Raising a lower bound with cutting planes, one fixed square at a time: 4 electrons in 4 orbitals of cyanamide with its C–N3 bond stretched to 2.70 Å

Cyanamide (CH₂N₂, SMILES NC#N, with its heavy atoms numbered from the left), with its C–N3 bond stretched from 1.15 to 2.70 Å. Bond lengths in Å: N1–C 1.32. We keep 4 electrons in 4 localized RHF/6-31G orbitals, and freeze the other 18. Filled in the mean field: 1 = sp(C), 2 = p(N3). Empty: 3 = π*(N1–C), 4 = p′(N3).

Let a_p and b_p remove an up and a down electron from orbital p, and E_pq = a_p†a_q + b_p†b_q. Then H = Σ h_pq E_pq + ½ Σ (pq|rs) (E_pq E_rs − δ_qr E_ps) is defined by these rounded integrals, with h_pq = h_qp and (pq|rs) = (qp|rs) = (rs|pq). Any others are set to zero. That can drop small repulsion integrals, apart from their mean field, which we add to h. With that and the rounding, this H is only a model of the active space. Energies are in millihartree.
h11 = −1685, h22 = −1445, h33 = −1190, h44 = −1488, h13 = 14, h14 = 15, h23 = −5, h34 = −6
(11|11) = 641, (11|22) = 221, (11|33) = 525, (11|44) = 240, (22|22) = 666, (22|33) = 182, (22|44) = 626, (33|33) = 555, (33|44) = 193, (44|44) = 730
(13|13) = 88, (14|14) = 8, (23|23) = 2, (24|24) = 35
(11|13) = −6, (11|14) = 42, (11|23) = −13, (22|13) = −4, (22|14) = −29, (22|23) = 27, (33|13) = 4, (33|14) = 35, (33|23) = −15, (44|13) = −4, (44|14) = −35, (44|23) = 24, (44|34) = −2
(12|13) = −5, (12|24) = −3, (13|34) = 9, (14|23) = −3, (24|34) = 2

E₀ is the lowest energy of this finite-basis H for 4 electrons with total spin 0. ⟨H⟩ is linear in the moments γ_pq = ⟨E_pq⟩ and Γ(pq|rs) = ⟨E_pq E_rs⟩ − δ_qr γ_ps, the spin-free one- and two-electron reduced density matrices (RDMs). As H is real, we can take the state to be real, with γ_pq = γ_qp and Γ(pq|rs) = Γ(rs|pq) = Γ(qp|sr). Minimizing ⟨H⟩ over all values of the moments that meet a chosen set of necessary conditions is a semidefinite program, and gives a lower bound (the variational 2-RDM method, or bootstrap).

Our operators are the excitations E_pq, the triplet excitations M_pq = √6 b_p†a_q, the singlet pairs S_pq = b_q a_p + b_p a_q, the triplet pairs T_pq = √6 a_q a_p, the hole pairs S† and T†, and c_p = √2 a_p and c†. The square roots only clear fractions. Averaging a state over all directions of its spin leaves γ and Γ unchanged, so we always do so, for trial states too. Then γ and Γ determine the averages of our operators' products. Normal ordering gives
⟨E_pq†E_rs⟩ = δ_pr γ_qs + Γ(qp|rs)
⟨M_pq†M_rs⟩ = 3δ_pr γ_qs − Γ(qp|rs) − 2Γ(qs|rp)
⟨S_pq†S_rs⟩ = Γ(pr|qs) + Γ(ps|qr)
⟨T_pq†T_rs⟩ = Γ(pr|qs) − Γ(ps|qr)
For holes, add 2δ_pq w_rs + 2δ_rs w_pq − δ_ps w_rq − δ_rq w_ps to each Γ(pq|rs), where w = δ − γ.

The N-representability conditions that we impose are:
- Sum rules, two for the number of electrons and one for the total spin: R = Σ γ_pp − 4, R_pq = Σ_r Γ(pq|rr) − 3γ_pq and V_pq = Σ_r Γ(pr|rq) are zero.
- Box bounds: 0 ≤ γ_pp ≤ 2, 0 ≤ Γ(pp|qq) ≤ 4, and any other γ is within ±1 and Γ within ±2.
- ⟨A†A⟩ ≥ 0 for each single operator A above.
- The square O†O has ⟨O†O⟩ ≥ 0 for every real combination O of the operators in a chosen basis, so that their moment matrix ⟨A†B⟩ is positive semidefinite. It has a block for each type of operator, and the constant 1 counts as type E. Complete blocks give the P (S, T), Q (S†, T†) and G (E, M) conditions.

This H is small enough to diagonalize, so we do that first. To make a trial state, we take the main kets of the exact lowest state, and optimize and round their amplitudes. This trial state, which we don't normalize, gives an upper bound. In its kets, pq creates the singlet pair a_p†b_q† + a_q†b_p†, and pp creates a_p†b_p†.
ψ = 100|11 22⟩ − 60|11 44⟩ − 12|22 33⟩ + 7|33 44⟩ − 2|11 34⟩ + |14 23⟩ − |14 33⟩
Its energy is U ≈ −4100.489, and its correlation energy, counted from its first ket, is 31. The orbitals hold 1.97, 1.47, 0.03 and 0.53 electrons. By the gap we mean U minus the lower bound, and by a gain or loss a rise or fall of the lower bound. We also solve with complete blocks beforehand, and use that bound and E₀ to judge our progress and decide when to stop.

We start with the operators that come nearest to annihilating ψ, those whose ⟨A†A⟩ in ψ is under 0.1 times its average over all states with this number and spin:
Block E: E12, E13, E14, E23, E33, E43
Block M: all but M21, M24, M31, M32, M34, M41 and M42
Block S: S13, S23, S24, S33, S34
Block S†: S11†, S12†, S13†, S14†, S24†
Block T: all but T12 and T14
Block T†: all but T23† and T34†
Block c: c3
Block c†: c1†
The bound is then −4972.

Instead of enlarging the basis, we now add cutting planes: single conditions ⟨O†O⟩ ≥ 0, in which O has up to 3 terms with fixed coefficients. The most violated cut on a few operators is the lowest eigenvector of their moment matrix at the minimizer. We also try 1 − θ times that matrix plus θ times the trial state's, which favours an O that nearly annihilates ψ. The eigenvectors are scaled and rounded to integers.

If the square averages to −v at the minimizer and to s in ψ, then moving the minimizer a fraction v/(v + s) of the way to ψ satisfies the cut. So its gain has the ceiling gap × v/(v + s). At each step we search all the operators, in the basis or not, for small sets that give a violated cut, and shortlist up to ten by cheap estimates that use ψ. We make their cuts for θ = 0, 0.5, 0.8 and 0.95, and discard any that the minimizer satisfies. We try the rest by solving again, and keep the best. Those that we show or work through are picked afterwards: the winner, and a random sample that favours cuts from the same set. Choices are made before rounding, and ties or very near ties are broken arbitrarily. Gains, losses and computed bounds follow from the rounded gaps, so a very small gain or loss shows as zero. Moments, matrix entries, weights and other diagnostics are each rounded from unrounded values, so they can disagree in the last digits, or show as zero when small. Numbers are computed in floating point unless they are called proved. Proved bounds are rounded outwards, and the windows between them come from the printed numbers. By the minimizer we mean the optimal moments, taken near their analytic centre if they aren't unique.

The dual solution is a certificate: it writes ⟨H⟩ as the bound plus nonnegative terms, such as weighted squares. A term's slack is its value in ψ, so the slacks add up to the gap and show where the bound, or ψ, falls short. In a tight certificate, an operator's square can therefore have a large weight only if the operator nearly annihilates ψ. A certificate's split into squares isn't unique, so squares that we quote in different places can come from different splits.

Step 1. The gap is 872. We try 18 cuts, and show 8.
Terms with most slack, taking at most one from each block: the square of S33† with weight 103 has 405; 88(2 + Γ(13|13)) has 155.
The minimizer has Γ(13|13) = −2 (−0.23 in ψ; coefficient 88 in ⟨H⟩, counting every term with this moment) and γ33 = 1.02 (0.03 in ψ). For A = S11† and B = S33†,
⟨A†A⟩ = 4 − 4γ11 + 2Γ(11|11) = 0.062
⟨A†B⟩ = 2Γ(13|13) = −4, ⟨B†B⟩ = 4 − 4γ33 + 2Γ(33|33) = 0
In ψ, these entries are 0.056; −0.47, 3.94.
θ | O | ⟨O†O⟩ | in ψ | ceiling | gain
0 | A + B | −7.9 | 3.1 | 626 | 174
0.5 | 2A + B | −16 | 2.3 | 762 | 172
0.8 | 3A + B | −23 | 1.6 | 815 | 170
0.95 | 5A + B | −38 | 0.6 | 858 | 164
0.8 | 3 E13 + E31 | −2.0 | 0.82 | 618 | 29
0.5 | 2 S33 + S11 | −16 | 2.3 | 762 | 170
0.5 | S22 + S44 | −8.0 | 0.47 | 824 | 70
0.8 | 3 S22† + 2 S44† | −48 | 0.1 | 870 | 69
We keep the square of S11† + S33†. Since S11† puts an electron into the nearly full sp(C), it nearly annihilates ψ, and its square averages to only 0.056 there.

Step 2. The gap is 698. We try 13 cuts, and show 6.
Slack in each block or other part of the certificate, leaving out any that rounds to zero: box bounds 211, single operators 404, M 5, S 2, S† 9, cuts 67.
The minimizer has Γ(24|24) = −2 (−0.88 in ψ; coefficient 35 in ⟨H⟩) and Γ(22|22) = 0 (1.47 in ψ). For A = S22 and B = S44,
⟨A†A⟩ = 2Γ(22|22) = 0
⟨A†B⟩ = 2Γ(24|24) = −4, ⟨B†B⟩ = 2Γ(44|44) = 0.01
In ψ, these entries are 2.94; −1.763, 1.06.
θ | O | ⟨O†O⟩ | in ψ | ceiling | gain
0 | A + B | −8.0 | 0.47 | 659 | 70
0.8 | 3B + 2A | −48 | 0.1 | 697 | 70
0 | E24 + E42 | −2.0 | 0.24 | 623 | 35
0.8 | 2 E33 − E44 | −2.6 | 1.2 | 478 | 10
0 | M13 − M34 + M42 | −26 | 5.9 | 569 | 15
0.5 | M24 − M42 | −6.2 | 0.71 | 626 | 36
We keep the square of S22 + S44. To see why S44 and S22 go together, note that S44|11 44⟩ = S22|11 22⟩. These kets have amplitudes −60 and 100 in ψ, so they cancel in S44 + 0.6 S22. Its square averages to less than 0.001 in ψ, against 1.1 for S44 alone.

Step 3. The gap is 628. We try 14 cuts, and show 6.
Terms with most slack: the square of S33† with weight 96 has 378.
The minimizer has Γ(13|43) = −2 (−0.01 in ψ; coefficient 18 in ⟨H⟩) and Γ(33|44) = 2.00 (0.02 in ψ). For A = M31 and B = M43,
⟨A†A⟩ = 3γ11 − 2Γ(11|33) − Γ(13|31) = 2.88
⟨A†B⟩ = −3Γ(13|43) = 6, ⟨B†B⟩ = 3γ33 − 2Γ(33|44) − Γ(34|43) = 0.066
In ψ, these entries are 5.91; 0.026, 0.063.
θ | O | ⟨O†O⟩ | in ψ | ceiling | gain
0 | A − B | −9.1 | 5.9 | 381 | 27
0.5 | 2B − A | −21 | 6.1 | 487 | 31
0.8 | 4B − A | −44 | 6.7 | 545 | 33
0.95 | 12B − A | −132 | 14 | 568 | 33
0 | E33 − E44 | −1.9 | 1.1 | 398 | 14
0.5 | S14† + S33† | −6.1 | 3.9 | 383 | 27
We keep the square of 4 M43 − M31. Since M43 takes an electron from the nearly empty π*(N1–C), it nearly annihilates ψ, and its square averages to only 0.063 there.

Step 4. The gap is 595. We try 12 cuts, and show 7.
The minimizer has Γ(12|13) = 2 (0.00 in ψ; coefficient −10 in ⟨H⟩) and Γ(12|42) = 2 (0.00 in ψ; coefficient −6 in ⟨H⟩). For A = M13, B = M21 and C = M42,
⟨A†A⟩ = 3γ33 − 2Γ(11|33) − Γ(13|31) = 3.01
⟨A†B⟩ = −3Γ(12|13) = −6, ⟨B†B⟩ = 3γ11 − 2Γ(11|22) − Γ(12|21) = 0.02
⟨A†C⟩ = −Γ(13|24) − 2Γ(14|23) = −4, ⟨B†C⟩ = −3Γ(12|42) = −6, ⟨C†C⟩ = 3γ22 − 2Γ(22|44) − Γ(24|42) = 2.87
In ψ, these entries are 0.08; 0, 1.57; −0.05, −0.005, 4.41.
θ | O | ⟨O†O⟩ | in ψ | ceiling | gain
0 | A + B + C | −26 | 6.0 | 483 | 22
0.8 | 2A + 2B + C | −73 | 11 | 517 | 27
0.95 | 8A + 2B + C | −84 | 15 | 505 | 5
0 | E11 − E22 | −1.9 | 1.1 | 377 | 15
0.5 | E33 − E44 | −1.9 | 1.1 | 377 | 15
0.5 | S11 + S44 | −8.0 | 5.0 | 366 | 16
0.95 | 9 S11† + S44† | −66 | 7.5 | 534 | 15
We keep the square of 2 M13 + 2 M21 + M42.

Step 5. The gap is 568. We try 12 cuts, and show 6.
The minimizer has Γ(14|14) = −2 (0.00 in ψ; coefficient 8 in ⟨H⟩) and Γ(11|11) = 0 (1.97 in ψ). For A = S11 and B = S44,
⟨A†A⟩ = 2Γ(11|11) = 0
⟨A†B⟩ = 2Γ(14|14) = −4, ⟨B†B⟩ = 2Γ(44|44) = 0.02
In ψ, these entries are 3.94; 0, 1.06.
θ | O | ⟨O†O⟩ | in ψ | ceiling | gain
0 | A + B | −8.0 | 5.0 | 350 | 16
0.8 | 2B + A | −16 | 8.2 | 376 | 16
0 | E11 − E22 | −1.9 | 1.1 | 360 | 15
0.5 | E33 − E44 | −1.9 | 1.1 | 360 | 15
0.95 | 10 M14 − M41 | −108 | 6.5 | 536 | 14
0.8 | 3 S11† + S44† | −23 | 3.4 | 495 | 16
We keep the square of S11 + S44.

Step 6. The gap is 552. We try 14 cuts, and show 6.
The minimizer has Γ(24|34) = −2 (0.00 in ψ; coefficient 4 in ⟨H⟩) and Γ(11|34) = 2 (0.03 in ψ; coefficient 0 in ⟨H⟩). For A = E34, B = E11 and C = E42,
⟨A†A⟩ = γ44 + Γ(34|43) = 0.03
⟨A†B⟩ = Γ(11|34) = 2, ⟨B†B⟩ = γ11 + Γ(11|11) = 0.98
⟨A†C⟩ = Γ(24|34) = −2, ⟨B†C⟩ = Γ(11|24) = 0.01, ⟨C†C⟩ = γ22 + Γ(24|42) = 0.98
In ψ, these entries are 0.52; 0.03, 3.94; 0, 0, 1.47.
θ | O | ⟨O†O⟩ | in ψ | ceiling | gain
0 | 2A − B + C | −14 | 7.4 | 361 | 10
0.8 | 4A − B + C | −30 | 13 | 385 | 11
0.95 | 4 E22 − 3 E11 | −22 | 13 | 347 | 14
0 | E33 − E44 | −1.9 | 1.1 | 350 | 15
0 | T13 − T14 | −6.0 | 1.5 | 442 | 16
0.5 | T23† + T24† | −6.0 | 1.5 | 442 | 16
We keep the square of T13 − T14.

Step 7. The gap is 536. We try 13 cuts, and show 4.
The minimizer has Γ(24|34) = −2 (0.00 in ψ; coefficient 4 in ⟨H⟩) and Γ(33|44) = 1.95 (0.02 in ψ). For A = M34 and B = M42,
⟨A†A⟩ = 3γ44 − 2Γ(33|44) − Γ(34|43) = 0
⟨A†B⟩ = −3Γ(24|34) = 6, ⟨B†B⟩ = 3γ22 − 2Γ(22|44) − Γ(24|42) = 2.90
In ψ, these entries are 1.56; 0, 4.41.
θ | O | ⟨O†O⟩ | in ψ | ceiling | gain
0 | A − B | −9.1 | 6.0 | 323 | 6
0.5 | 2A − B | −21 | 11 | 352 | 7
0.8 | E11 − E22 | −1.8 | 1.1 | 333 | 7
0.8 | 2 S23† + S44† | −8.5 | 5.0 | 337 | 4
We keep the square of 2 M34 − M42.

Step 8. The gap is 529. We try 20 cuts, and show 10.
The minimizer has Γ(23|23) = −2 (0.00 in ψ; coefficient 2 in ⟨H⟩) and Γ(12|42) = 2 (0.00 in ψ; coefficient −6 in ⟨H⟩). For A = S22†, B = S33† and C = S14†,
⟨A†A⟩ = 4 − 4γ22 + 2Γ(22|22) = 0.07
⟨A†B⟩ = 2Γ(23|23) = −4, ⟨B†B⟩ = 4 − 4γ33 + 2Γ(33|33) = 0
⟨A†C⟩ = 2Γ(12|42) = 4, ⟨B†C⟩ = 2Γ(13|43) = −0.34, ⟨C†C⟩ = 2 − γ11 − γ44 + Γ(11|44) + Γ(14|41) = 1.91
In ψ, these entries are 1.06; 0, 3.94; 0.00, −0.02, 0.02.
θ | O | ⟨O†O⟩ | in ψ | ceiling | gain
0 | 2A + 2B − C | −44 | 20 | 364 | 5
0.5 | 2A − C + B | −29 | 8.2 | 412 | 3
0.8 | 3C − 3A − B | −76 | 14 | 447 | 2
0.95 | 4C − A | −1.4 | 1.4 | 265 | 0
0 | E11 − E22 | −1.8 | 1.1 | 328 | 7
0.5 | 3 E33 − 2 E44 − E22 | −15 | 7.3 | 356 | 142
0.8 | 2 E33 − E44 | −2.5 | 1.2 | 357 | 3
0.8 | 3 M23 − M32 | −35 | 4.6 | 468 | 4
0.95 | 9 S33 + S22 | −63 | 7.5 | 473 | 3
0 | S22† + S33† | −7.9 | 5.0 | 324 | 4
We keep the square of 3 E33 − 2 E44 − E22. The sum E22 + E44 counts the electrons in p(N3) and p′(N3) together, and that number fluctuates much less than its parts: its variance is 0.0007 in ψ, against 0.78 for E22 alone.

Step 9. The gap is 387. We try 28 cuts, and show 8.
The minimizer has Γ(22|33) = 1.94 (0.04 in ψ) and Γ(22|22) = 0 (1.47 in ψ). For A = E22 and B = E33,
⟨A†A⟩ = γ22 + Γ(22|22) = 0.98
⟨A†B⟩ = Γ(22|33) = 1.94, ⟨B†B⟩ = γ33 + Γ(33|33) = 1.44
In ψ, these entries are 2.94; 0.04, 0.06.
θ | O | ⟨O†O⟩ | in ψ | ceiling | gain
0 | A − B | −1.5 | 2.9 | 132 | 39
0.5 | 2B − A | −1.0 | 3.0 | 97 | 10
0 | E11 − E44 | −1.5 | 2.9 | 132 | 42
0 | M23 − M32 | −12 | 4.4 | 283 | 4
0.5 | T12 + T13 + T34 | −14 | 4.3 | 296 | 5
0.95 | 13 T24 − 5 T34 − T12 | −108 | 4.6 | 371 | 5
0.5 | 2 T34 + T12 | −15 | 4.2 | 302 | 6
0.95 | 13 T13† + 5 T12† + T34† | −108 | 4.6 | 371 | 5
We keep the square of E11 − E44.

Step 10. The gap is 345. We try 21 cuts, and show 7.
Terms with most slack: the square of E33 − 0.67 E44 − 0.33 E22 with weight 122 has 98; the square of E11 − E44 with weight 31 has 89; the square of S11† + S33† with weight 22 has 67.
The minimizer has Γ(13|24) = −2 (−0.02 in ψ; coefficient 0 in ⟨H⟩) and Γ(14|23) = 2 (0.03 in ψ; coefficient −6 in ⟨H⟩). For A = T12, B = T24 and C = T34,
⟨A†A⟩ = Γ(11|22) − Γ(12|21) = 1.24
⟨A†B⟩ = Γ(12|24) − Γ(14|22) = 2.61, ⟨B†B⟩ = Γ(22|44) − Γ(24|42) = 0.0274
⟨A†C⟩ = Γ(13|24) − Γ(14|23) = −4, ⟨B†C⟩ = Γ(23|44) − Γ(24|43) = −0.19, ⟨C†C⟩ = Γ(33|44) − Γ(34|43) = 1.27
In ψ, these entries are 4.35; 0, 0.0004; −0.046, 0.00, 0.022.
θ | O | ⟨O†O⟩ | in ψ | ceiling | gain
0 | A − B + C | −10 | 4.3 | 241 | 7
0.8 | 4B − 2C − A | −27 | 4.3 | 298 | 5
0.95 | 25B − A + C | −112 | 4.7 | 331 | 3
0.8 | 3 M23 − M32 | −35 | 4.6 | 305 | 4
0 | 2 S22 + S44 | −1.8 | 5.8 | 82 | 5
0.8 | 5 S11† + S44† | −15 | 4.3 | 268 | 1
0.5 | T12† + T13† + T34† | −10 | 4.3 | 241 | 7
We keep the square of T12 − T24 + T34.

Step 11. The gap is 338. We try 19 cuts, and show 7.
Slack by part: box bounds 27, single operators 15, cuts 286, M 4, S† 6.
The minimizer has Γ(11|11) = 0.69 (1.97 in ψ). For A = S11† and B = S33†,
⟨A†A⟩ = 4 − 4γ11 + 2Γ(11|11) = 0.126
⟨A†B⟩ = 2Γ(13|13) = −0.81, ⟨B†B⟩ = 4 − 4γ33 + 2Γ(33|33) = 1.49
In ψ, these entries are 0.0559; −0.4693, 3.94.
θ | O | ⟨O†O⟩ | in ψ | ceiling | gain
0 | 2A + B | −1.2 | 2.3 | 116 | 6
0.5 | 4A + B | −3.0 | 1.1 | 247 | 1
0.8 | 6A + B | −3.7 | 0.32 | 311 | 0
0.95 | 8A + B | −3.4 | 0.01 | 337 | 0
0.5 | M23 − M32 | −12 | 4.4 | 247 | 4
0.95 | 10 S33 + S14 + S22 | −54 | 8.8 | 291 | 1
0 | 2 S22 + S44 | −1.6 | 5.8 | 73 | 5
We keep the square of 2 S11† + S33†.

Steps 12 to 19, showing only what we keep:
step | gap | θ | O | ⟨O†O⟩ | in ψ | ceiling | gain
12 | 332 | 0.8 | 2 S33 + S14 | −3.9 | 0.68 | 283 | 8
13 | 324 | 0 | M23 − M32 | −12 | 4.4 | 237 | 4
14 | 320 | 0 | 2 S22 + S44 | −1.1 | 5.8 | 51 | 5
15 | 315 | 0.5 | 2 E23 + E22 − E41 | −14 | 4.3 | 241 | 3
16 | 312 | 0.5 | 3 E11 − 3 E22 − 2 E44 | −17 | 1.5 | 287 | 70
17 | 242.4 | 0 | 2 S33 + S11 | −1.7 | 2.3 | 103 | 15.2
18 | 227.2 | 0 | M14 − M41 | −3.9 | 4.4 | 107 | 5.0
19 | 222.2 | 0 | 2 E22 − 2 E33 + E44 | −2.9 | 13 | 41 | 12.2

With 19 cuts, the bound is −4310.5 and the gap is 210.0. We stop here to keep the program small. These are the cuts' weights in the final certificate, and what each is now worth:
step | gain when added | weight now | loss if removed now
1 | 174 | 0 | 0.0
2 | 70 | 8.7 | 3.7
3 | 33 | 0.75 | 2.5
4 | 27 | 0.42 | 32.5
5 | 16 | 0 | 0.0
6 | 16 | 2.7 | 8.4
7 | 7 | 0.33 | 5.6
8 | 142 | 5.4 | 30.9
9 | 42 | 0 | 0.0
10 | 7 | 0.83 | 7.8
11 | 6 | 0 | 0.0
12 | 8 | 0 | 0.0
13 | 4 | 0.33 | 3.6
14 | 5 | 0 | 0.0
15 | 3 | 0.25 | 3.8
16 | 70 | 11 | 84.7
17 | 15.2 | 11 | 11.2
18 | 5.0 | 1.3 | 3.8
19 | 12.2 | 7.1 | 12.2
Putting the cuts' terms into the basis instead (17 more operators), so that the solver can choose the coefficients, leaves a gap of 3.10.

For comparison, we can always take the most violated cut that we find, with θ = 0. To offset the factors √6, we divide the violations in blocks M, T and T† by 3 before comparing them. That gives these cuts and gaps: S22 + S23 + S44 → 857; S11 − S23 + S44 → 822; S14† − S22† − S44† → 797; S14† + S22† + S33† → 785; S11† + S33† − S44† → 781; S14† + S33† + S44† → 755; S11† + S23† + S33† → 707; S11† + S33† + S44† → 586; S22† − S33† + S44† → 565; 2 S44 + S23 − S33 → 563. After as many cuts, the search above had 338.

Completing every block, which gives all of P, Q and G, would leave a gap of 0.763. Adding the T1 and T2 conditions as well, ⟨O†O + OO†⟩ ≥ 0 for every cubic O, would leave 0.125.

For a proof in whole numbers, we take the conditions that we chose, and leave out operators or split blocks wherever that loses little. We then search for whole numbers near their sum-of-squares certificate for 4⟨H⟩, by lattice reduction and simulated annealing, having found nothing good enough for 2⟨H⟩. Each Gram matrix Z below is given by its lower triangle. It is positive semidefinite, since in Gaussian elimination every pivot is positive, and so Σ Z_AB ⟨A†B⟩ ≥ 0.

M14: 172
M44: 103 68
M22: 85 55 48
M33: 79 52 43 41
M43: 0 −8 −10 −6 30
M13: −10 −3 −3 −3 −10 5
Pivots: 172, 6.3, 3.3, 1.0, 11, 0.02

S13: 340
S33: 16 93
S23: 0 −82 78
S34: 107 6 0 35
Pivots: 340, 92, 5.1, 1.2

S13†: 334
S24†: −6 41
S12†: −88 −21 36
Pivots: 334, 41, 0.35

T24†: 192
T13†: 6 108
T12†: 105 −63 99
Pivots: 192, 108, 0.83

Single squares, with |O|² = O†O: 24|3 E33 − 2 E44 − E22|² + 45|3 E11 − 3 E22 − 2 E44|² + 29|2 E22 − 2 E33 + E44|² + 3|4 M43 − M31|² + 2|2 M13 + 2 M21 + M42|² + 5|M14 − M41|² + |M23 − M32|² + 44|2 S33 + S11|² + 35|S22 + S44|² + 10|T13 − T14|² + 3|T12 − T24 + T34|²
Sum rules: −3507 R + 898 R11 − 38 R13 + 184 R14 + 674 R22 + 198 R23 + 442 R33 − 20 R34 + 956 R44 − 109 V11 − 12 V13 + 154 V14 + 183 V22 + 10 V23 − 79 V33 − 40 V34 + 333 V44
Subtract the averages of all these from 4⟨H⟩. For example, these coefficients of 4⟨H⟩ split as follows:
γ34: −48 = −108 (M) + 60 (sum rules)
Γ(13|13): 352 = 352 (single squares)
Γ(13|31): 352 = −21 (single squares) − 5 (M) + 340 (S) + 334 (S†) − 108 (T†) − 188 (sum rules)
Γ(13|43): 72 = 72 (single squares)
Γ(14|23): −24 = −22 (single squares) − 2 (remainder)
Γ(14|33): 280 = −118 (M) + 214 (S) + 184 (sum rules)
Γ(14|41): 32 = −20 (single squares) − 172 (M) + 224 (sum rules)
Γ(24|24): 140 = 140 (single squares)
The remainder is −17244 − γ11 − 2γ13 + γ22 + 2Γ(11|13) − 2Γ(11|14) + 8Γ(12|13) + 2Γ(13|24) + 2Γ(14|14) − 2Γ(14|23) + 4Γ(22|22) + 8Γ(22|23) + 2Γ(23|23) + 16Γ(24|34) − 4Γ(34|44), which by the box bounds is at least −17344.
So E₀ ≥ −17344/4. The computed bound was −4310.5, so this shorter proof gives up 25.5.

With the trial state, we have proved −4336.0 ≤ E₀ ≤ −4100.4, a window of 235.6, or 7.6 times ψ's correlation energy. Our earlier diagonalization gave E₀ ≈ −4100.6, so the lower bound is off by 235.4 and the upper by 0.2.